Casimir inequalities for a spin-(1, ½, ½, 1) Heisenberg strip with four sites, one triangle and one pentagon per cell

Each cell n ∈ ℤ has spins aₙ, bₙ, cₙ and dₙ of lengths 1, ½, ½ and 1 (ħ = 1), and

H = Σₙ [2 (aₙ·bₙ + cₙ·aₙ₊₁) + aₙ·dₙ + aₙ·aₙ₊₁ + bₙ·dₙ + dₙ·cₙ₊₁].

Bound the ground-state energy per cell, e, in exact rationals by adding angular momenta.

Bounds and percentage ranges are rounded outwards (lower ends down, upper ends up), but a fraction's decimal after ≈ is rounded to the nearest. The gap and percentages come from the printed bounds.

Averaged over n, let x = ⟨aₙ·bₙ⟩, y = ⟨aₙ·dₙ⟩, z = ⟨aₙ·aₙ₊₁⟩, u = ⟨bₙ·dₙ⟩, v = ⟨cₙ·aₙ₊₁⟩ and w = ⟨dₙ·cₙ₊₁⟩, so that e = 2x + y + z + u + 2v + w. A block here is two groups of spins, with one coupling inside each and one between them. The pairs in a group of total length A add up to [A(A + 1) − Σs(s + 1)]/2, and groups of lengths A ≥ B have a scalar product in [−B(A + 1), AB]. A block's lowest level is a linear inequality on the means, and a linear program combines these.

Single bonds give x ≥ −1, y ≥ −2, z ≥ −2, u ≥ −1, v ≥ −1 and w ≥ −1, so e ≥ −2 − 2 − 2 − 1 − 2 − 1 = −10.

Blocks of three spins:
- (a₁ + b₁ + d₁)² ≥ 3/4 (spin ½ or more) puts its three pairs' sum at or above (3/4 − 2×2 − 3/4)/2, so x + y + u ≥ −2 (the last optimum had −4).
- a₂·(a₁ + a₃) ≥ −1×(2 + 1), so z ≥ −3/2 (was −2).
- c₂·(d₁ + a₃) ≥ −½×(2 + 1), so v + w ≥ −3/2 (was −2).
Then e = x + (x + y + u) + z + v + (v + w) ≥ −1 − 2 − 3/2 − 1 − 3/2 = −7. An optimal point is x = −1, y = −3/2, z = −3/2, u = 1/2, v = −1, w = −1/2.

Blocks of four spins:
- a₂·(a₁ + c₁ + b₂) ≥ −1×(2 + 1), so x + z + v ≥ −3 (was −7/2).
Then e = (x + y + u) + (x + z + v) + (v + w) ≥ −2 − 3 − 3/2 = −13/2 = −6.5. An optimal point is x = −3/4, y = −1, z = −5/4, u = −1/4, v = −1, w = −1/2. Such blocks of five or six gain nothing in x, y, z, u, v and w alone.

Bring in the uncoupled p = ⟨cₙ·bₙ₊₁⟩, which must cancel in the end:
- With a₂ + b₂ of length ½ or 3/2, 3 (c₁ + d₂)·(a₂ + b₂) + 5 a₂·b₂ is at least −15/4 − 5 = −35/4 or −45/4 + 5/2 = −35/4, so 5x + 3y + 3u + 3v + 3p ≥ −35/4.
- a₂·(a₁ + c₁ + b₂ + a₃) ≥ −1×(3 + 1), so x + 2z + v ≥ −4 (was −17/4).
- c₁·b₂ ≤ ½×½, so p ≤ 1/4.
Then e = (1/6)x + (1/2)(x + y + u) + (1/6)(5x + 3y + 3u + 3v + 3p) + (1/2)(x + 2z + v) + (v + w) − (1/2)p ≥ −1/6 − 1 − 35/24 − 2 − 3/2 − 1/8 = −25/4 = −6.25. An optimal point is x = −1, y = −1, z = −5/4, u = 0, v = −1/2, w = −1, p = 1/4.

Bring in the uncoupled q = ⟨bₙ·aₙ₊₁⟩, which must cancel in the end:
- With a₂ + b₂ of length ½ or 3/2, 3 (a₂ + b₂)·(c₁ + d₂ + a₃) + 7 a₂·b₂ is at least −21/4 − 7 = −49/4 or −63/4 + 7/2 = −49/4, so 7x + 3y + 3z + 3u + 3v + 3p + 3q ≥ −49/4.
- b₁·a₂ ≤ ½×1, so q ≤ 1/2.
Then e = (1/9)(7x + 3y + 3z + 3u + 3v + 3p + 3q) + (1/3)(x + y + u) + (1/9)(5x + 3y + 3u + 3v + 3p) + (1/3)(x + 2z + v) + (v + w) − (2/3)p − (1/3)q ≥ −49/36 − 2/3 − 35/36 − 4/3 − 3/2 − 1/6 − 1/6 = −37/6 ≈ −6.1667. An optimal point is x = −1/2, y = −1, z = −4/3, u = −1/2, v = −5/6, w = −2/3, p = 1/4, q = 1/2.

All two-group blocks of up to six among nine consecutive spins (ordered a₁, b₁, c₁, d₁, a₂, …), with 32 unknowns, give e ≥ −5.7183 from 25 inequalities, a separate certificate that is not printed. The uncoupled p and q were picked with hindsight, by trying subsets of the means in this program's certificate.

From above, take products of blocks in which two groups at full length are coupled to their least total spin. The projection theorem gives the moments, and a bond between blocks has their product. Periods of 1 and 2 cells were searched.
- Single spins, repeated every two cells: point a₁, c₁, b₂, d₂ up and b₁, d₁, a₂, c₂ down. Then x = −1/2, y = −1, z = −1, u = 1/2, v = −1/2 and w = 1/2, so e ≤ −3.
- Pairs, repeated every two cells: couple a₁ with b₁ to total spin ½, pointing up, so that ⟨a₁·b₁⟩ = −1, ⟨aᶻ₁⟩ = 2/3 and ⟨bᶻ₁⟩ = −1/6; likewise a₂ with c₁, pointing down; likewise d₁ with c₂, pointing down; likewise d₂ with b₂, pointing up. Then x = (−1 + 1/9)/2 = −4/9, y = −4/9, z = −4/9, u = (1/9 − 1)/2 = −4/9, v = (−1 + 1/9)/2 = −4/9 and w = (−1 + 1/9)/2 = −4/9, so e ≤ −32/9 ≈ −3.5556.
- Up to five spins, repeated every cell: couple c₁ + b₂ (spin 1) with a₂ to a singlet, so that, for example, ⟨c₁·a₂⟩ = −1; point d₁ up. Then x = −1, y = 0, z = 0, u = 0, v = −1 and w = 0, so e ≤ −4.

Numerically, locally translation-invariant density matrices on 9 spins certify e ≥ −5.181 (2 s for the best cluster tried), and a matrix-product state of bond dimension 32 certifies e ≤ −5.036 (4 s). The gap between the rational bounds −5.7183 (from all two-group blocks) and −4 is 1.72, about 34% of |e| ≈ 5.036. By the numerical bounds, the rational lower bound's own error is 31 to 40% of that gap.

The matrix-product state has x = −0.8733, y = −0.9598, z = −0.5350, u = 0.2250, v = −0.6664, w = −0.6873, p = 0.2178 and q = 0.2617 (uncertified). Its excess over −37/6 is the sum of each inequality's slack times its multiplier:

inequality | slack | multiplier | product
7x + 3y + 3z + 3u + 3v + 3p + 3q ≥ −49/4 | 1.7668 | 1/9 | 0.1963
x + y + u ≥ −2 | 0.3919 | 1/3 | 0.1306
5x + 3y + 3u + 3v + 3p ≥ −35/4 | 0.8333 | 1/9 | 0.0926
x + 2z + v ≥ −4 | 1.3903 | 1/3 | 0.4634
v + w ≥ −3/2 | 0.1463 | 1 | 0.1463
p ≤ 1/4 | 0.0322 | 2/3 | 0.0215
q ≤ 1/2 | 0.2383 | 1/3 | 0.0794

These products, from the rounded means, add up to 1.1301.

With coupling J on the y, z, u and w bonds, e = 2x + Jy + Jz + Ju + 2v + Jw. Keep to coupled pairs. Other blocks then matter too:
- a₂·(a₁ + d₂ + a₃) ≥ −1×(3 + 1), so y + 2z ≥ −4.
- d₁·(a₁ + b₁ + c₂) ≥ −1×(2 + 1), so y + u + w ≥ −3.

J | optimal x, y, z, u, v, w | e ≥
0 to 4/3 | −1, −1, −1, 0, −1, −1/2 | −4 − (5/2)J
4/3 to 2 | −1/2, −1, −3/2, −1/2, −1/2, −1 | −2 − 4J
2 to 8 | 0, −1, −3/2, −1, −1/2, −1 | −1 − (9/2)J